Magnetization curves of an Ising model on the triangular lattice, with J₁, J₃, J₄ and J₅

The infinite triangular lattice consists of the integer points (x, y), with metric R² = x² + xy + y². Each site has a spin σ = ±1, and H = Σ J σᵢσⱼ, counting each pair once, with couplings labelled by symmetry class.

class | R² | example | pairs per site
1 | 1 | (0,0) to (1,0) | 3
3 | 4 | (0,0) to (2,0) | 3
4 | 7 | (0,0) to (2,1) | 6
5 | 9 | (0,0) to (3,0) | 3

Bound the least energy per site E₀ at each magnetization M from 0 to 1/3, for (J₁, J₃, J₄, J₅) = (10, 2, −1, 1).

With spatial averages M = ⟨σ⟩ and C = ⟨σᵢσⱼ⟩, the energy per site is E = 3J₁C₁ + 3J₃C₃ + 6J₄C₄ + 3J₅C₅. An inequality that holds in every state of a small cluster can be averaged over all the cluster's symmetry images. That makes it a linear constraint on these moments in any configuration, periodic or not. Below, a, b, c, … are the values on a cluster's sites, in order, and brackets give the classes of their pairs. Coexisting domains of two structures attain the chord between their points (M, E). Kanamori's method proves a chord to be E₀ by writing E minus the chord as a sum of nonnegative terms.

For (10, 2, −1, 1), E = 30C₁ + 6C₃ − 6C₄ + 3C₅. A search of periodic cells suggests these structures, with moments (M, C₁, C₃, C₄, C₅):
I: σ = −1 only where x − y ≡ 0, 1 mod 4 (4-site cell); (0, −1/3, −1/3, 1/3, −1/3); E = −15
II: σ = −1 only at (0,0), (3,0), (1,1), (0,2), (2,2), (2,3), with periods (4,0), (0,4) (16-site 4×4 cell); (1/4, −1/4, 0, 1/4, −1/4); E = −39/4
III: σ = −1 only where x − y ≡ 0 mod 3 (3-site √3×√3 cell); (1/3, −1/3, −1/3, −1/3, 1); E = −7

On the straight row a (−1,0), b (0,0), c (1,0), d (2,0) [ab, bc, cd in class 1; ac, bd in 3; ad in 5], ⟨(a+b+c+d−1)²⟩ = 5 − 8M + 6C₁ + 4C₃ + 2C₅ ≥ 1, as the sum is odd, so L₁ = 2 − 4M + 3C₁ + 2C₃ + C₅ ≥ 0.
On the 6-site cluster a (2,−1), b (0,0), c (1,0), d (2,0), e (0,1), f (1,2) [ac, ad, bc, be, cd, ce in 1; ab, de, df, ef in a further class 2, with R² = 3; ae, bd, cf in 3; af, bf in 4], ⟨(a+b+c+d+e−f−1)²⟩ = 7 − 8M + 12C₁ + 2C₃ − 4C₄ ≥ 1, so L₂ = 3 − 4M + 6C₁ + C₃ − 2C₄ ≥ 0.
On a (0,−1), b (2,−1), c (−1,0), d (0,0), e (1,0), f (2,0), g (−1,1), k (1,1), add these lines, whose means follow the arrows:
  2(ac + bf + cg + fk) + ad + be + cd + dg + ef + ek → 14C₁
  −(ce + df) − 2(ab + gk) → −6C₃
  −2(af + ak + bc + bg + ck + fg) → −12C₄
  −2cf → −2C₅
  2(ag + bk) − (ae + bd + dk + eg) → 0, in class 2
Over 2⁸ states the least sum is −6, so L₃ = 3 + 7C₁ − 3C₃ − 6C₄ − C₅ ≥ 0.
On a (0,0), b (1,0), c (2,0), d (0,1), e (1,1), f (2,1), g (0,2), k (1,2), l (2,2), add:
  −2(b + c + d + f + g + k) − 4e → −16M
  8(bd + fk) + 4(be + ce + de + ef + eg + ek) + 3(ab + ad + fl + kl) + 2(bc + cf + dg + gk) → 60C₁
  2cg − 4(bk + df) → −6C₃
  −3(af + ak + bl + dl) → −12C₄
  2(bg + cd + ck + fg) − 4(bf + dk) → 0, in class 2
Over 2⁹ states the least sum is −22, so L₄ = 11 − 8M + 30C₁ − 3C₃ − 6C₄ ≥ 0.
Chord I–II is exact, as E − (21M − 15) = (51/16)L₁ + (21/16)L₂ + (3/16)L₃ + (3/8)L₄ ≥ 0.
On a (0,−1), b (1,−1), c (2,−1), d (−1,0), e (0,0), f (1,0), g (2,0), k (−1,1), l (0,1), m (1,1), o (−1,2), p (0,2), add:
  −2(b + k + m) − 3(a + c + d + g + o + p) − 4(e + f + l) → −36M
  2(ae + cf + de + fg + lo + lp) + ab + ad + bc + be + bf + cg + dk + ef + ek + el + fl + fm + gm + kl + ko + lm + mp + op → 30C₁
  al + cl + df + eg + ep + fo → 6C₃
  2(ap + co + dg) → 6C₅
Over 2¹² states the least sum is −18, so L₅ = 3 − 6M + 5C₁ + C₃ + C₅ ≥ 0.
On a cluster of 9 sites, optimized weights (not listed), checked on all 2⁹ states, give L₆ = 7 − 12M + 12C₁ + C₃ − 4C₄ ≥ 0.
Chord II–III is exact, as E − (33M − 18) = (3/2)L₁ + (3/2)L₅ + (3/2)L₆ ≥ 0.

So in a field, with energy E − hM, M = 0 for 0 < h < 21 and M = 1/4 for 21 < h < 33. A linear program at fixed M also bounds E₀, starting from the range that the one-site moment leaves each term alone (Fréchet's inequalities). The table gives its bound at the M of I, II and III as larger clusters are admitted, and the worst gap there, relative to the 15 by which I beats a random arrangement with the same M, which has E = 0.

M | 0 | 1/4 | 1/3 | gap
each term alone (Fréchet) | −45 | −51/2 | −19 | 200%
plus L on ≤ 4 sites | −33 | −39/2 | −15 | 120%
plus L on ≤ 6 sites | −21 | −12 | −9 | 40%
plus L on ≤ 8 sites | −21 | −12 | −9 | 40%
plus L on ≤ 9 sites | −15 | −39/4 | −113/15 | 3.6%
plus L on ≤ 12 sites | −15 | −39/4 | −7 | 0

The searches whose results were kept took 0.5 s, with candidate clusters and inequalities already listed.